Cluster expansion of a lattice gas on the cation lattice of the Th₃P₄ structure type: how to share the energy among clusters

The infinite cation lattice of the Th₃P₄ structure type has sites (1,0,−2), (−2,1,0), (2,3,0), (0,−2,1), (3,0,2), (0,2,3), repeated with periods (4,4,4), (4,−4,4) and (−4,4,4), with metric R² = x² + y² + z². Each site has an occupation n = 0 or 1, and H = Σ V nᵢnⱼ + Σ W nᵢnⱼnₖ − Σ μ nᵢ, counting each pair once, with couplings labelled by symmetry class. W acts on every image of the equilateral triangle (1,0,−2), (−2,1,0), (0,−2,1) (4/3 per site).

class | R² | example | pairs per site
1 | 14 | (−2,1,0) to (0,−2,1) | 4

Bound the ground-state energy per site, E₀, for (V₁, W, μ) = (4, −2, 15) and (4, 1, 17).

With spatial averages θ = ⟨n⟩, P = ⟨nᵢnⱼ⟩ and T = ⟨nᵢnⱼnₖ⟩, the energy per site is E = 4V₁P₁ + (4/3)WT − μθ. If a cluster's energy ε averages to E over its symmetry images, then E₀ ≥ min ε. Equal shares divide each coefficient by the number of such terms in the cluster. Optimized shares, from a linear program, move weight between terms that are congruent under the lattice's symmetries. Consistent marginals also allow differences of congruent products that are not in H, which average to zero too. Every bound is checked exactly on all states. The clusters need not be nested, and a site's letter also stands for its value.

sites | cluster | terms in θ, P₁, T | states up to symmetry
3 | a (1,0,−2), b (−2,1,0), c (0,−2,1) | 3, 3, 1 | 4
6 | a (1,0,−2), b (−2,1,0), c (2,3,0), d (0,−2,1), e (3,0,2), f (0,2,3) | 6, 9, 2 | 24
8 | a (2,−3,−4), b (1,0,−2), c (4,−2,−1), d (−2,1,0), e (6,1,0), f (0,−2,1), g (3,0,2), k (2,−3,4) | 8, 12, 4 | 70
9 | a (4,2,−3), b (1,0,−2), c (−2,1,0), d (2,3,0), e (0,−2,1), f (3,0,2), g (−3,4,2), k (0,2,3), l (2,−3,4) | 9, 15, 5 | 176
11 | a (2,−3,−4), b (4,2,−3), c (1,0,−2), d (4,−2,−1), e (−2,1,0), f (6,1,0), g (2,3,0), k (0,−2,1), l (3,0,2), m (0,2,3), o (2,−3,4) | 11, 20, 6 | 1056

The 3-site cluster can be checked by hand. The table below lists its states up to symmetry, with their sums of the terms in θ, P₁, T, and their energies.
For (4, −2, 15), equal shares for (θ, P₁, T) are (−5, 16/3, −8/3), which gives ε₁ ≥ −5.
For (4, 1, 17), equal shares are (−17/3, 16/3, 4/3), which gives ε₂ ≥ −6.

abc | sums of its terms | 3ε₁ | 3ε₂
000 | 0, 0, 0 | 0 | 0
001 | 1, 0, 0 | −15 | −17
011 | 2, 1, 0 | −14 | −18
111 | 3, 3, 1 | −5 | 1

For (4, −2, 15), take particles only where x ≡ 1 mod 2 (6-site cell, space group I-42d). Its moments (θ, P₁, T) are (1/3, 0, 0), so E₀ ≤ −5. The table gives a lowest state of each cluster under equal shares, and its lower bounds. Gaps, in brackets, are relative to the ordering energy (a uniformly random configuration’s energy minus this one’s), −23/6 + 5 = 7/6. Consistent marginals gain nothing over optimized shares on these clusters. An entry “same” repeats the bound to its left.

sites | lowest state | equal | optimized
3 | 001 | −5 | same
6 | 001101 | −103/18 (62%) | −5
8 | 10011001 | −15/2 (214%) | −5
9 | 100010111 | −31/5 (103%) | −5
11 | 10001110001 | −75/11 (156%) | −5

So E₀ = −5. On 6 sites equal shares pick 001101, which, averaged over the cluster's symmetries, gives ⟨ac⟩ = 0 but ⟨ce⟩ = 1/3, although these are congruent.

For (4, 1, 17), take vacancies only where x ≡ 1 mod 2 (6-site cell, space group I-42d). Its moments are (2/3, 1/3, 0), so E₀ ≤ −6. Gaps, in brackets, are relative to the ordering energy, −13/3 + 6 = 5/3. Consistent marginals gain nothing over optimized shares on these clusters.

sites | lowest state | equal | optimized
3 | 011 | −6 | same
6 | 001101 | −121/18 (43%) | −6
8 | 10011001 | −17/2 (150%) | −6
9 | 100010111 | −329/45 (79%) | −6
11 | 10001110001 | −85/11 (104%) | −6

So E₀ = −6.

The linear programs for the two largest clusters took 0.04 s on 9 sites and 0.4 s on 11 sites.